Building Bazley's bound for ¹A′, ³A′ and ³A″ in BeLiHe⁷⁺ (isosceles triangle with apex angle 90°, R = 0.8 bohr)

Two electrons move in the continuum around fixed nuclei: Li and He are each a distance R from Be, at an angle of 90°, where R = 0.8. In atomic units Ĥ = h₁ + h₂ + 1/r₁₂, with h = −∇²/2 − 3/r_Li − 4/r_Be − 2/r_He. Energies omit the nuclear repulsion, 8/0.8 + 12/0.8 + 6/1.1314 ≈ 30.303. The point group is Cs, with Li at (0.56, 0, 0), Be at (−0.20, −0.25, 0) and He at (−0.45, 0.51, 0). In each of the sectors ¹A′ (totally symmetric), ³A′ and ³A″ (transforming like z), the levels are E₀ ≤ E₁ ≤ …, with each multiplet counted once. Which configurations carry the lower bound on E₀?

Bounds are rounded outwards (lower ones down, upper ones up). Gaps and percentages come from the printed numbers.

The states of h below −2.94 are counted by the eigenvalues above 1 of its Birman–Schwinger kernel. Expanding that in 1518 Sturmians, with a bound on the rest, shows that eigenvalue number 15 is at most 0.966, so there are only 14: 10×a′ + 4×a″. Gaussian orbitals |i⟩ approximate those, and 5×a′ + 3×a″ more, marked °, allow for correlation. Bounds on their residuals prove h ≥ Σ eᵢ|i⟩⟨i| − 2.94(1 − P), where P projects on all 22. These are the main ones used below, with their radius about the centre of charge, their mean inverse distance from each kind of centre (which shows where they sit) and their e:

orbital | √⟨r²⟩ | ⟨1/r_Li⟩ | ⟨1/r_Be⟩ | ⟨1/r_He⟩ | e
1a′ | 0.498 | 1.53 | 3.72 | 1.31 | −14.582
2a′ | 0.716 | 3.05 | 1.74 | 0.97 | −10.137
3a′ | 0.824 | 1.02 | 1.51 | 2.39 | −8.387
1a″ | 0.914 | 1.14 | 1.35 | 1.03 | −6.781
4a′ | 1.2 | 0.94 | 1.29 | 0.91 | −5.790
5a′ | 1.2 | 1.14 | 1.14 | 0.99 | −4.876
2a″ | 1.3 | 0.95 | 0.88 | 0.83 | −4.282
7a′ | 1.5 | 0.95 | 0.91 | 0.73 | −4.226
3a″ | 1.4 | 0.77 | 0.87 | 0.83 | −4.059
4a″ | 1.9 | 0.64 | 0.72 | 0.60 | −3.457
10a′ | 2.3 | 0.55 | 0.68 | 0.55 | −3.062
11a′° | 1.1 | 2.32 | 1.71 | 1.00 | −2.324
5a″° | 1.3 | 1.41 | 1.19 | 1.01 | −1.868
14a′° | 1.3 | 1.96 | 1.63 | 0.85 | −1.536
7a″° | 1.4 | 1.08 | 1.62 | 0.93 | −1.151
15a′° | 1.4 | 0.99 | 2.70 | 1.01 | −0.594

Without repulsion a configuration has its bare energy, the sum of its e. A state with an electron outside P is only known to lie above −14.582 − 2.94 = −17.522, a ceiling on every bound from these orbitals. Bazley's projection restores part of the repulsion: by Cauchy–Schwarz, 1/r₁₂ is at least the operator that is (Q r₁₂ Q)⁻¹ on a set Q of configurations and 0 elsewhere, so that replacement lowers every level. A bound is set either by an eigenvalue of the matrix inside Q or by something left outside. Q starts from the lowest configuration. Each later step adds the lowest one outside if that holds the bound down, and otherwise the one that gains most at that step. The first few give a certificate: with their bare energies D on a diagonal and a rounded matrix M ≥ Q r₁₂ Q, completing squares in D + M⁻¹ − x leaves as many negative ones as there are eigenvalues below x. That is done with the exact M⁻¹ and shown rounded, without terms under 0.0005, and rounding M and x can leave it a little below the table's row for the same configurations. The conclusions use each table's last row, and not these short certificates.

¹A′ has 15·16/2 (a′⊗a′) + 7·8/2 (a″⊗a″) = 148 configurations. From above, 256 correlated Gaussians give −26.9724, which leaves 2.1916 to recover from bare (1a′)².

added to Q | its bare energy | bound set by | E₀ ≥ | recovered
(1a′)² | −14.582 − 14.582 = −29.164 | Q's matrix | −27.439 | 78.7%
1a′ 4a′ | −14.582 − 5.790 = −20.372 | Q's matrix | −27.394 | 80.8%
1a′ 2a′ | −14.582 − 10.137 = −24.719 | Q's matrix | −27.360 | 82.3%
1a′ 15a′° | −14.582 − 0.594 = −15.176 | Q's matrix | −27.334 | 83.5%
1a′ 10a′ | −14.582 − 3.062 = −17.644 | Q's matrix | −27.304 | 84.9%
(2a′)² | −10.137 − 10.137 = −20.274 | Q's matrix | −27.283 | 85.8%
1a′ 3a′ | −14.582 − 8.387 = −22.969 | Q's matrix | −27.263 | 86.7%
all 148 |  | Q's matrix | −27.138 | 92.4%

For the first three, with x = −27.365:

rows of M | rows of M⁻¹, to four decimals | diagonal of D + M⁻¹ − x
0.581  −0.136  −0.115 | 1.8244  0.2121  0.2705 | 0.0254
−0.136  1.120  0.039 | 0.2121  0.9191  −0.0154 | 7.9121
−0.115  0.039  0.745 | 0.2705  −0.0154  1.3848 | 4.0308

The quadratic form is about 7.912(v₂ + 0.027v₁ − 0.002v₃)² + 4.031(v₃ + 0.067v₁)² + 0.0015v₁². Outside Q nothing is below 1a′ 3a′ at −22.969, so E₀ ≥ −27.365, against the table's −27.360.

³A′ has 15·14/2 (a′⊗a′) + 7·6/2 (a″⊗a″) = 126 configurations. From above, 256 correlated Gaussians give −23.5260, which leaves 1.1930 to recover from bare 1a′ 2a′.

added to Q | its bare energy | bound set by | E₀ ≥ | recovered
1a′ 2a′ | −14.582 − 10.137 = −24.719 | Q's matrix | −23.654 | 89.3%
2a′ 4a′ | −10.137 − 5.790 = −15.927 | Q's matrix | −23.639 | 90.5%
1a′ 7a′ | −14.582 − 4.226 = −18.808 | Q's matrix | −23.630 | 91.3%
1a′ 14a′° | −14.582 − 1.536 = −16.118 | Q's matrix | −23.617 | 92.4%
2a′ 11a′° | −10.137 − 2.324 = −12.461 | Q's matrix | −23.611 | 92.9%
2a′ 5a′ | −10.137 − 4.876 = −15.013 | Q's matrix | −23.603 | 93.5%
2a′ 15a′° | −10.137 − 0.594 = −10.731 | Q's matrix | −23.598 | 94.0%
all 126 |  | Q's matrix | −23.550 | 98.0%

For the first three, with x = −23.631:

rows of M | rows of M⁻¹, to four decimals | diagonal of D + M⁻¹ − x
0.939  −0.137  −0.125 | 1.0915  0.1049  0.0847 | 0.0035
−0.137  1.369  0.070 | 0.1049  0.7423  −0.0255 | 8.4463
−0.125  0.070  1.525 | 0.0847  −0.0255  0.6638 | 5.4868

The quadratic form is about 8.446(v₂ + 0.012v₁ − 0.003v₃)² + 5.487(v₃ + 0.015v₁)² + 0.0009v₁². Outside Q nothing is below 1a′ 3a′ at −22.969, so E₀ ≥ −23.631, against the table's −23.630.

³A″ has 15·7 (a′⊗a″) = 105 configurations. From above, 256 correlated Gaussians give −20.2312, which leaves 1.1318 to recover from bare 1a′ 1a″.

added to Q | its bare energy | bound set by | E₀ ≥ | recovered
1a′ 1a″ | −14.582 − 6.781 = −21.363 | Q's matrix | −20.368 | 87.9%
1a′ 4a″ | −14.582 − 3.457 = −18.039 | Q's matrix | −20.345 | 89.9%
1a′ 7a″° | −14.582 − 1.151 = −15.733 | Q's matrix | −20.322 | 92.0%
1a″ 4a′ | −6.781 − 5.790 = −12.571 | Q's matrix | −20.313 | 92.8%
2a′ 2a″ | −10.137 − 4.282 = −14.419 | Q's matrix | −20.308 | 93.2%
1a′ 3a″ | −14.582 − 4.059 = −18.641 | Q's matrix | −20.305 | 93.5%
2a′ 5a″° | −10.137 − 1.868 = −12.005 | Q's matrix | −20.302 | 93.7%
all 105 |  | Q's matrix | −20.257 | 97.7%

For the first three, with x = −20.323:

rows of M | rows of M⁻¹, to four decimals | diagonal of D + M⁻¹ − x
1.005  −0.228  −0.122 | 1.0560  0.1756  0.1740 | 0.0160
−0.228  1.859  −0.492 | 0.1756  0.6304  0.2680 | 2.9144
−0.122  −0.492  1.237 | 0.1740  0.2680  0.9322 | 5.5222

The quadratic form is about 5.522(v₃ + 0.032v₁ + 0.049v₂)² + 2.901(v₂ + 0.058v₁)² + 0.0009v₁². Outside Q nothing is below 1a′ 2a″ at −18.864, so E₀ ≥ −20.323, against the table's −20.322.

Taking out of the full Q every configuration with an orbital of one symmetry lowers the bounds by:

orbitals | ¹A′ | ³A′ | ³A″
a′ | 2.026 (to bare (1a′)²) | 1.169 (to bare 1a′ 2a′) | 1.106 (to bare 1a′ 1a″)
a″ | 0.026 | 0.004 | 1.106 (to bare 1a′ 1a″)

The full bounds took 17 s. In the vector that attains each (uncertified), the slack comes from the projected repulsion and from replacing h by e. Those two parts reach from the unrounded bound up to that vector's own true energy, and so need not add up to the gap to the Gaussians' upper bound. That gap is also given relative to the ionization energy (the ion's ground energy, from a separate trial function, less this level's upper bound: −14.579 + 26.972 = 12.393 for ¹A′, −14.579 + 23.526 = 8.947 for ³A′, −14.579 + 20.231 = 5.652 for ³A″).

sector | leading weights | true − projected repulsion | ⟨h₁ + h₂⟩ − bare | gap
¹A′ | (1a′)² 0.987, 1a′ 2a′ 0.0068, 1a′ 4a′ 0.0016 | 2.1173 − 1.9421 = 0.1752 | 0.0088 | 0.1656 (1.3%)
³A′ | 1a′ 2a′ 0.998, 1a′ 7a′ 0.00047, 2a′ 4a′ 0.00027 | 1.1718 − 1.1532 = 0.0186 | 0.0072 | 0.0240 (0.27%)
³A″ | 1a′ 1a″ 0.992, 1a′ 4a″ 0.0040, 1a′ 7a″° 0.0010 | 1.0980 − 1.0755 = 0.0225 | 0.0072 | 0.0258 (0.46%)